Rydberg blockade on a 29-site patch of the maple-leaf lattice, at detuning Δ = 0

29 atoms sit on a triangular grid of spacing 1 (dots are empty):
 .   .   1   .   .   .
   .   .   2   3   .   .
 .   4   5   6   7   .
   8   9   .  10  11   .
 .  12  13  14  15   .
  16  17  18  19   .   .
20  21   .  22  23  24
  25   .  26  27  28  29
A radius of 1.9 blockades 98 pairs. No such pair may be doubly excited. In units of half the Rabi frequency, H = −Σ σˣᵢ − Δk on the allowed configurations, where k counts excited atoms and Δ = 0. Bound the lowest energy E₀.

Bounds, including those on Hψ/ψ, ⟨k⟩ and the cliques' levels, are rounded outwards (lower ones down, upper ones up). Widths come from the printed bounds.

Keeping the blockade only inside the cliques {1,2,3,5}, {4,8,9,12}, {6,7,10,11}, {13,14,17,18}, {15,19}, {16,20,21,25}, {22,26,27}, {23,24,28,29} enlarges the space, which can only lower the energy. Each clique is then a superatom whose drive grows as √size, with lowest level −√4 = −2, −√3 > −1.733 and −√2 > −1.415, so E₀ ≥ −6×2 − 1.733 − 1.415 = −15.148.

Off-diagonal elements are ≤ 0, so E₀ ≥ min Hψ/ψ for any ψ > 0 (Barta). The N(k) configurations with k excitations leave at most F(k) atoms free to be excited. Take ψ = 0.53ᵏ. Then Hψ/ψ (last column) is lowest for an excited set that leaves the most free:
k | N | such a set | its free atoms | F | −k/0.53 − 0.53F ≥
0 | 1 | {} | {1…29} | 29 | −15.37
1 | 29 | {1} | {4,6…29} | 25 | −15.14
2 | 308 | {1,4} | {6,7,10,11,13…29} | 21 | −14.91
3 | 1529 | {1,4,25} | {6,7,10,11,13,14,15,17,18,19,22,23,24,26,27,28,29} | 17 | −14.68
4 | 3761 | {1,4,25,29} | {6,7,10,11,13,14,15,17,18,19,22,26,27} | 13 | −14.44
5 | 4550 | {1,4,6,13,15} | {20,21,22,24…29} | 9 | −14.21
6 | 2543 | {1,4,6,13,15,20} | {22,24,26,27,28,29} | 6 | −14.51
7 | 551 | {1,4,6,13,15,20,26} | {24,28,29} | 3 | −14.8
8 | 41 | {1,4,6,13,15,20,22,24} | {} | 0 | −15.1
So this ψ gives E₀ ≥ −15.37. From above, ψ = 0.45ᵏ weights the rows by N×0.2025ᵏ ≈ 1, 5.87, 12.6, 12.7, 6.32, 1.55, 0.175, 0.00769, 0.000116. The unrounded weights give ⟨k⟩ ≥ 2.5678, so E₀ ≤ −(2/0.45)⟨k⟩ ≤ −11.41.

Now let ψ be any function of k. Barta gives E₀ ≥ −14.56 if every ratio r(k) = ψ(k+1)/ψ(k) has F(k)r(k) ≤ 14.56 − k/r(k−1). Rounding each down:
  r(0) = 14.56/29 → 0.502
  r(1) = (14.56 − 1/0.502)/25 → 0.5027
  r(2) = (14.56 − 2/0.5027)/21 → 0.5038
  r(3) = (14.56 − 3/0.5038)/17 → 0.5061
  r(4) = (14.56 − 4/0.5061)/13 → 0.512
  r(5) = (14.56 − 5/0.512)/9 → 0.5327
  r(6) = (14.56 − 6/0.5327)/6 → 0.5494
  r(7) = (14.56 − 7/0.5494)/3 → 0.6062
and finally 14.56 − 8/0.6062 ≈ 1.4 ≥ 0. This is a tridiagonal eigenproblem with squared off-diagonals (k+1)F(k) = 29, 50, 63, 68, 65, 54, 42, 24. Rayleigh's upper bound replaces F(k) by its mean (k+1)N(k+1)/N(k), giving 29, 2²×308/29 ≈ 42.5, 3²×1529/308 ≈ 44.7, 4²×3761/1529 ≈ 39.4, 5²×4550/3761 ≈ 30.2, 6²×2543/4550 ≈ 20.1, 7²×551/2543 ≈ 10.6, 8²×41/551 ≈ 4.76.

Barta's and Rayleigh's bounds, each optimized separately, with parameters counted after symmetry and widths relative to the 11.8053 that driving provably gains:
  ψ(k), from the two tridiagonal eigenvalues (8 parameters): [−14.5558, −11.4463], 26%
  a factor per excited atom (29 parameters, 0.2 s): [−14.6626, −11.7409], 25%
  × a function of k (36 parameters, 0.4 s): [−13.5442, −11.7528], 15%
  × a factor per free atom (62 parameters, 4 s): [−12.1498, −11.8010], 3.0%
  eigenvector (all 13,313 configurations): [−11.8054, −11.8053]

Eigenvectors also give E₀ ≥ −11.1117 at Δ = −0.25 and −12.5699 at 0.25. By concavity in Δ, the ground state's ⟨k⟩ lies between 4(11.8053 − 11.1117) = 2.7744 and 4(12.5699 − 11.8053) = 3.0584.